# Second-order perturbation theory made rigorous with dressed annihilators: one C–O σ bond and two lone pairs of methoxyamine with its H4–C–O–N dihedral at 30°

Methoxyamine (CH₅NO, SMILES CON), turned about its C–O bond so that the dihedral H4–C–O–N is 30° (from 180°). Bond lengths in Å: C–O 1.41. We keep 6 electrons in 4 delocalized RHF/6-31G orbitals, named by their main parts, and freeze the other 20. Filled in the mean field: 1 = σ(C–O) + sp(O), 2 = σ(C–O) − sp(O), 3 = p(O). Empty: 4 = σ*(C–O).

H = Σ h_pq E_pq + ½ Σ (pq|rs) (E_pq E_rs − δ_qr E_ps), where E_pq = a†_p↑ a_q↑ + a†_p↓ a_q↓. It is defined by these rounded integrals, in units of 10 millihartree, with h_pq = h_qp and (pq|rs) = (qp|rs) = (rs|pq). Any others are zero.
h11 = −451, h22 = −385, h33 = −388, h44 = −271, h12 = 12, h14 = 62, h24 = 43
(11|11) = 80, (11|22) = 68, (11|33) = 71, (11|44) = 64, (22|22) = 73, (22|33) = 67, (22|44) = 56, (33|33) = 78, (33|44) = 54, (44|44) = 65
(12|12) = 13, (13|13) = 12, (14|14) = 12, (23|23) = 4, (24|24) = 10, (34|34) = 2
(11|12) = 1, (11|14) = −15, (11|24) = −6, (22|12) = −7, (22|14) = −9, (22|24) = −10, (33|12) = −5, (33|14) = −14, (33|24) = −10, (44|12) = 8, (44|14) = −5, (44|24) = 2
(12|14) = 1, (12|24) = 5, (13|23) = −3, (13|34) = −4, (14|24) = 7

Proved bounds are rounded outwards, and the gaps between them come from the printed numbers. Means, estimates and other approximate numbers below are rounded one at a time, so a list of them can miss its exact total in the last digit, and one that shows as zero may just be small.

The aim is to bound the lowest energy E of 6 electrons from below. The plan, which follows Hastings, is to square operators that annihilate the ground state to first order in the repulsion. Write E12 for E_pq with p = 1 and q = 2, n1 = E11, T12 = E12 + E21, a1 = a_1↑ and |A|² = A†A.

## Normal order about the mean field

The mean-field determinant Φ = |2220⟩ has the energy −1451, which is worked out below. Let i and j run over its filled orbitals and a and b over its empty ones, and count holes and excited electrons by x1 = 2 − n1, x2 = 2 − n2, x3 = 2 − n3 and x4 = n4. Then
H = −1451 + F + V + V† + W,
where V = ½ Σ (ia|jb) E_ai E_bj excites two electrons:
V = 6 E41² + 7 E41E42 + 5 E42² + E43²
W is the rest of the repulsion, written with operators X_pq (p ≤ q) that give zero on Φ: the de-excitations E_ia, the T_ij and T_ab, and δn_p, which is n_p less its value in Φ. It is Σ (pq|rs) X_pq† X_rs, with a factor ½ on each term in which neither X is a de-excitation. That leaves a one-electron operator F. It is the Fock operator, measured from Φ,
118 x1 + 59 x2 + 50 x3 + 53 x4 − T12
less the self-repulsion that W gives to a single hole or excited electron, which is ½ Σ_k (ik|kj) or ½ Σ_c (ac|cb), summed over the orbitals on its own side:
F = 65.5 x1 + 14 x2 + 3 x3 + 20.5 x4 − 5.5 T12

## A trial state

H is small enough to diagonalize numerically, so we use the ground state and its energy to choose a short trial state, allowing up to seven configurations and 26 determinants in all. For an upper bound, mix these configurations, where |↑↓22⟩ means a†_1↑ a†_2↓ a†_3↑ a†_3↓ a†_4↑ a†_4↓ acting on the vacuum, and so on:
φ1 = |2220⟩
φ2 = |2022⟩
φ3 = |↑↓22⟩ − |↓↑22⟩
φ4 = |0222⟩
The determinant |2220⟩ has the energy −2·451 − 2·385 − 2·388 + 80 + 73 + 78 + 4·68 + 4·71 + 4·67 − 2·13 − 2·12 − 2·4 = −1451. By the Slater–Condon rules, the lower triangle of ⟨φi|H + 1451|φj⟩ is
φ1: 0
φ2: 10, 158
φ3: −14, 30, 422
φ4: 12, 13, 14, 255
Take ψ = 100 φ1 − 7 φ2 + 4 φ3 − 5 φ4. Then ⟨ψ|H + 1451|ψ⟩ = −17661 and ⟨ψ|ψ⟩ = 10106, so E ≤ −1451 − 17661/10106 ≤ −1452.74.

For comparison, second-order perturbation theory lowers the energy by Σ (ia|jb)(2 (ia|jb) − (ib|ja))/(ε_a + ε_b − ε_i − ε_j). With the diagonal of the Fock matrix as ε, and one term for each set of orbitals, that is 144/342 + 98/283 + 100/224 + 4/206 ≈ 1.23. It is an estimate, and not a bound in either direction.

## Dropping the rest of the repulsion

W gives zero on Φ, so dropping it costs nothing at first order. But it has to be nonnegative, and the factor ½, or the rounding of the integrals, can spoil that. Here T13² has the coefficient 6, |E34|² has 2 and each of their cross terms −4, whose square is more than the product. Add a little of some |X|², and pay for that out of F, using |E_ia|² ≤ x_i + x_a, δn_p² ≤ 2 x_p, and T_pq² ≤ 2 x_p + 2 x_q for two filled or two empty orbitals. Where W has some to spare, it can give to F instead, because an integer q has q² ≥ ±q. We tune these amounts numerically for the best bound, together with the weights of the squares in the next section.

Since the δn add up to zero, δn4 can be eliminated, and an exact Cholesky factorization of the coefficients then shows that
W + 0.9 δn1² + 0.9 δn2² + 0.3 δn4² + 0.9 T13² + 2|E24|² + 0.8|E34|² ≥ 0.
The terms after W are at most 3.6 x1 + 3.8 x2 + 2.6 x3 + 3.4 x4, which comes out of F.

## Dressing the annihilators

To first order the ground state is (1 − ½ Σ t_iajb E_ai E_bj) Φ, for some amplitudes t. To that order it is annihilated by a_a + θ_a and by a_i† + θ_i, where
θ_a = Σ t_iajb a_i E_bj (summed over i, j, b) and θ_i = −Σ t_iajb a_a† E_bj (summed over a, j, b).
Square each of these with a weight w_p, and add its partner w_p |θ_p†|², and the same for spin down. The squares contain w_p x_p, which comes out of F. Their cross terms add up to exactly V + V† if
t_iajb = (ia|jb)/(w_i + w_a + w_j + w_b).
What remains is the anticommutator w_p (θ†θ + θθ†), in which the partner has cancelled the terms with six fermion operators. To bound it, expand θ = Σ c_m m, where each m is a different product of three operators that create holes or excited electrons. Each m†m + mm† is at most 1. If m and m′ have no factor in common, m† anticommutes with m′. If they share one or two factors, their cross terms are at most ½ |c c′| or |c c′| times the number of holes and excited electrons in the spin orbitals that they don't share.

The constants add up to the second-order formula with w_a in place of ε_a and −w_i in place of ε_i, so the weights should be as large as F allows. Its coefficients of x, after paying for W, are (61.9, 10.2, 0.4, 17.1). There are as many holes as excited electrons, so a chemical potential can move any amount from one side to the other. Only the sums w_i + w_a matter, and the tightest limit is about w3 + w4 ≤ 17.5. It can be worth exceeding a limit, but then the leftover one-electron operator goes negative, and that is paid for below. To avoid that, some must also be kept back for the cross terms, and a term b T_pq between two filled or two empty orbitals needs the amounts kept back from them to have a product of about b² or more. We alternate between tuning and adjusting what is kept back for the cross terms, and stop after three adjustments. Tuning the weights numerically, together with the changes to W, gives
w1 = 58, w2 = 14, w3 = 8.5, w4 = 8.5
The second-order formula then gives 144/133 + 98/89 + 100/45 + 4/34 ≈ 4.52.
With Σ for the sum over the two spins, and rounding up,
θ1 = −(12/133) a4†E41 − (7/89) a4†E42
58 Σ (θ1†θ1 + θ1θ1†) ≤ 1.67 + 0.42 x1 + 0.42 x2
θ2 = −(7/89) a4†E41 − (10/45) a4†E42
14 Σ (θ2†θ2 + θ2θ2†) ≤ 1.56 + 0.25 x1 + 0.25 x2
θ3 = −(2/34) a4†E43
8.5 Σ (θ3†θ3 + θ3θ3†) ≤ 0.06
θ4 = (12/133) a1E41 + (7/89) a1E42 + (7/89) a2E41 + (10/45) a2E42 + (2/34) a3E43
8.5 Σ (θ4†θ4 + θ4θ4†) ≤ 1.25 + 0.73 x1 + 0.8 x2 + 0.24 x3

Subtracting all this leaves the one-electron operator
2.5 x1 − 5.27 x2 − 8.34 x3 + 8.6 x4 − 5.5 T12
It is zero in Φ. Filling the lowest eigenvectors of its matrix, with their eigenvalues bounded in exact arithmetic, shows that it is never below 0. Hence
E ≥ −1451 − 1.67 − 1.56 − 0.06 − 1.25 = −1455.54

The lower bound is at most 2.80 below the upper bound. Evaluating each nonnegative part in ψ shows where that slack lies.

| part | slack |
| --- | --- |
| the squares of the dressed operators | 1.62 |
| their partners | 0.04 |
| the bounds on the anticommutators | 0.05 |
| the dropped W, and the bounds on the terms added to it | 0.84 |
| the leftover one-electron operator | 0.24 |
| rounding of the total and of the rows above | 0.01 |

We also tried keeping parts of |E14|² and |E24|² back from W and dressing them too, but tuning showed that little or nothing is worth keeping, so we stay with the simpler proof. For such a try we roughly estimate each de-excitation's gain, and take up to four, in the order of their orbitals, from those whose estimates are over 8% of the largest.

## Result

So −1455.54 ≤ E ≤ −1452.74 is proved for this Hamiltonian. The window is 2.80 wide (about 28 millihartree), against the 1.74 by which the upper bound lies below the mean-field determinant. Diagonalizing in floating point gives E ≈ −1452.79, which isn't part of the proof.

# The same method for the π electrons of ethenethiol

Ethenethiol (C₂H₄S, SMILES C=CS, with its heavy atoms numbered from the left). Bond lengths in Å: C1–C2 1.32. We keep 4 electrons in 4 localized RHF/def2-SVP orbitals, and freeze the other 28. Filled in the mean field: 1 = π(C1–C2), 2 = p(S). Empty: 3 = π*(C1–C2), 4 = outer sd(S). Outer orbitals lie beyond the valence shells.

H = Σ h_pq E_pq + ½ Σ (pq|rs) (E_pq E_rs − δ_qr E_ps), where E_pq = a†_p↑ a_q↑ + a†_p↓ a_q↓. It is defined by these rounded integrals, in units of 10 millihartree, with h_pq = h_qp and (pq|rs) = (qp|rs) = (rs|pq). Any others are zero.
h11 = −130, h22 = −129, h33 = −100, h44 = −50, h12 = −7, h13 = 8, h23 = 2
(11|11) = 45, (11|22) = 23, (11|33) = 46, (11|44) = 23, (22|22) = 46, (22|33) = 24, (22|44) = 47, (33|33) = 49, (33|44) = 25, (44|44) = 49
(12|12) = 1, (13|13) = 13, (23|23) = 2, (24|24) = 9
(11|23) = −4, (22|12) = 1, (22|13) = −4, (22|23) = 4, (33|13) = −1, (33|23) = −4, (44|12) = 1, (44|13) = −4, (44|23) = 4
(12|13) = −2, (24|34) = 2

The aim is to bound the lowest energy E of 4 electrons from below.

## Normal order about the mean field

The mean-field determinant Φ = |2200⟩ has the energy −337, which is worked out below. Let i and j run over its filled orbitals and a and b over its empty ones, and count holes and excited electrons by x1 = 2 − n1, x2 = 2 − n2, x3 = n3 and x4 = n4. Then
H = −337 + F + V + V† + W,
where V = ½ Σ (ia|jb) E_ai E_bj excites two electrons:
V = 6.5 E31² + E32² + 4.5 E42²
W is the rest of the repulsion, written with operators X_pq (p ≤ q) that give zero on Φ: the de-excitations E_ia, the T_ij and T_ab, and δn_p, which is n_p less its value in Φ. That leaves a one-electron operator F. It is the Fock operator, measured from Φ,
40 x1 + 38 x2 + 25 x3 + 81 x4 − 6 T12
less the self-repulsion that W gives to a single hole or excited electron, which is ½ Σ_k (ik|kj) or ½ Σ_c (ac|cb), summed over the orbitals on its own side:
F = 17 x1 + 14.5 x2 + 0.5 x3 + 56.5 x4 − 5.5 T12

## A trial state

H is small enough to diagonalize numerically, so we use the ground state and its energy to choose a short trial state, allowing up to seven configurations and 26 determinants in all. For an upper bound, mix these configurations, where |↑↓20⟩ means a†_1↑ a†_2↓ a†_3↑ a†_3↓ acting on the vacuum, and so on:
φ1 = |2200⟩
φ2 = |0220⟩
φ3 = |2002⟩
φ4 = |↑↓20⟩ − |↓↑20⟩
φ5 = |2020⟩
The determinant |2200⟩ has the energy −2·130 − 2·129 + 45 + 46 + 4·23 − 2·1 = −337. By the Slater–Condon rules, the lower triangle of ⟨φi|H + 337|φj⟩ is
φ1: 0
φ2: 13, 66
φ3: 9, 0, 163
φ4: 0, −12, 0, 152
φ5: 2, 1, 0, −14, 129
Take ψ = 100 φ1 − 19 φ2 − 5 φ3 − 2 φ4 − 2 φ5. Then ⟨ψ|H + 337|ψ⟩ = −31123 and ⟨ψ|ψ⟩ = 10398, so E ≤ −337 − 31123/10398 ≤ −339.99.

For comparison, second-order perturbation theory lowers the energy by Σ (ia|jb)(2 (ia|jb) − (ib|ja))/(ε_a + ε_b − ε_i − ε_j). With the diagonal of the Fock matrix as ε, and one term for each set of orbitals, that is 169/130 + 4/126 + 81/238 ≈ 1.67.

## Dropping the rest of the repulsion

W gives zero on Φ, so dropping it costs nothing at first order. But it has to be nonnegative, and the factor ½, or the rounding of the integrals, can spoil that. Here |E24|² has the coefficient 9, T34² has 0 and each of their cross terms 2, whose square is more than the product. Add a little of some |X|², and pay for that out of F, using |E_ia|² ≤ x_i + x_a, δn_p² ≤ 2 x_p, and T_pq² ≤ 2 x_p + 2 x_q for two filled or two empty orbitals. Where W has some to spare, it can give to F instead, because an integer q has q² ≥ ±q.

Since the δn add up to zero, δn4 can be eliminated, and an exact Cholesky factorization of the coefficients then shows that
W + 0.5 δn1² + 2.6 δn4² + 1.3|E23|² + 0.5 T34² − 1.1 δn3² − 0.9(δn1 + δn3)² − 0.9(δn2 + δn4)² ≥ 0.
Use (δn1 + δn3)² ≥ −x1 + x3 and (δn2 + δn4)² ≥ x2 − x4. The terms after W are at most 1.9 x1 + 0.4 x2 + 0.3 x3 + 7.1 x4, which comes out of F.

## Dressing the annihilators

The constants add up to the second-order formula with w_a in place of ε_a and −w_i in place of ε_i, so the weights should be as large as F allows. Its coefficients of x, after paying for W, are (15.1, 14.1, 0.2, 49.4). Only the sums w_i + w_a matter, and the tightest limit is about w2 + w3 ≤ 14.3. It can be worth exceeding a limit, but then the leftover one-electron operator goes negative, and that is paid for below. Tuning the weights numerically, together with the changes to W, gives
w1 = 10, w2 = 1.8, w3 = 1.8, w4 = 50
The second-order formula then gives 169/23.6 + 4/7.2 + 81/103.6 ≈ 8.50.
With Σ for the sum over the two spins, and rounding up,
θ1 = −(13/23.6) a3†E31
10 Σ (θ1†θ1 + θ1θ1†) ≤ 6.07
θ2 = −(2/7.2) a3†E32 − (9/103.6) a4†E42
1.8 Σ (θ2†θ2 + θ2θ2†) ≤ 0.31 + 0.05 x3 + 0.05 x4
θ3 = (13/23.6) a1E31 + (2/7.2) a2E32
1.8 Σ (θ3†θ3 + θ3θ3†) ≤ 1.38 + 0.28 x1 + 0.28 x2
θ4 = (9/103.6) a2E42
50 Σ (θ4†θ4 + θ4θ4†) ≤ 0.76

Subtracting all this leaves the one-electron operator
4.82 x1 + 12.02 x2 − 1.65 x3 − 0.65 x4 − 5.5 T12
It is zero in Φ. Filling the lowest eigenvectors of its matrix, with their eigenvalues bounded in exact arithmetic, shows that it is never below 0. Hence
E ≥ −337 − 6.07 − 0.31 − 1.38 − 0.76 = −345.52

The lower bound is at most 5.53 below the upper bound.

| part | slack |
| --- | --- |
| the squares of the dressed operators | 3.61 |
| their partners | 0.26 |
| the bounds on the anticommutators | 0.07 |
| the dropped W, and the bounds on the terms added to it | 1.39 |
| the leftover one-electron operator | 0.20 |

## Dressing the de-excitations too

The squares would vanish on the ground state, to first order, if their amplitudes were right. But moving the pair from 1 to 3 has t ≈ 0.55, against 0.19 in ψ, because its denominator is too small. The dropped W contains (ia|ia) |E_ia|², which repels the state in which both electrons have moved from i to a. So keep a part k |E_ia|² back from W, and dress it as well. Between the occupations (2, 0) and (0, 2) of i and a, |E_ia|² + t (E_ai² + E_ia²) + 2t² is at least the square 2 (t, 1)ᵀ(t, 1), and elsewhere it is nonnegative. That adds 2k to the denominator D = 2 w_i + 2 w_a of this one amplitude. If all of K = (ia|ia) could be kept, the gain would be K²/D − K²/(D + 2K).

| i → a | K | D | estimated gain |
| --- | --- | --- | --- |
| 1 → 3 | 13 | 23.6 | 3.75 |
| 2 → 3 | 2 | 7.2 | 0.20 |
| 2 → 4 | 9 | 103.6 | 0.12 |

But the more is kept, the more it costs to keep the rest of W nonnegative. In this step we consider only the de-excitations whose estimated gains are over 8% of the largest, and at most the first four of those. Try it for 1 → 3. Tuning everything again gives k = 6.8 for 1 → 3.

Since the δn add up to zero, δn4 can be eliminated, and an exact Cholesky factorization of the coefficients then shows that
W − 6.8|E13|² + 1.4 δn1² + 2 δn4² + 0.6 T12² + 1.6|E23|² + 0.5 T34² − 1.8 δn3² − 0.8(δn1 + δn3)² − 0.8(δn2 + δn4)² ≥ 0.
Use (δn1 + δn3)² ≥ −x1 + x3 and (δn2 + δn4)² ≥ x2 − x4. Apart from those kept back, the terms after W are at most 4.8 x1 + 2 x2 + 5.8 x4, which comes out of F.

The weights from the same tuning are
w1 = 6.8, w2 = 2, w3 = 2, w4 = 52
for which the second-order formula gives 169/31.2 + 4/8 + 81/108 ≈ 6.67.
With the new denominators in the θ,
6.8 Σ (θ1†θ1 + θ1θ1†) ≤ 2.37
2 Σ (θ2†θ2 + θ2θ2†) ≤ 0.28 + 0.05 x3 + 0.05 x4
2 Σ (θ3†θ3 + θ3θ3†) ≤ 0.95 + 0.21 x1 + 0.21 x2
52 Σ (θ4†θ4 + θ4θ4†) ≤ 0.73
6.8 (|E13|² + (13/31.2)(E31² + E13²)) ≥ −2.37

Subtracting all this leaves the one-electron operator
5.19 x1 + 10.29 x2 − 1.55 x3 − 1.35 x4 − 5.5 T12
It is zero in Φ. Filling the lowest eigenvectors of its matrix, with their eigenvalues bounded in exact arithmetic, shows that it is never below 0. Hence
E ≥ −337 − 2.37 − 0.28 − 0.95 − 0.73 − 2.37 = −343.7

The lower bound is at most 3.71 below the upper bound.

| part | slack |
| --- | --- |
| the squares of the dressed operators | 1.44 |
| their partners | 0.11 |
| the bounds on the anticommutators | 0.06 |
| the dressed E13 | 0.78 |
| the dropped W, and the bounds on the terms added to it | 1.10 |
| the leftover one-electron operator | 0.22 |

## Result

So −343.70 ≤ E ≤ −339.99 is proved for this Hamiltonian. The window is 3.71 wide (about 37 millihartree), against the 2.99 by which the upper bound lies below the mean-field determinant. Diagonalizing in floating point gives E ≈ −340.04, which isn't part of the proof.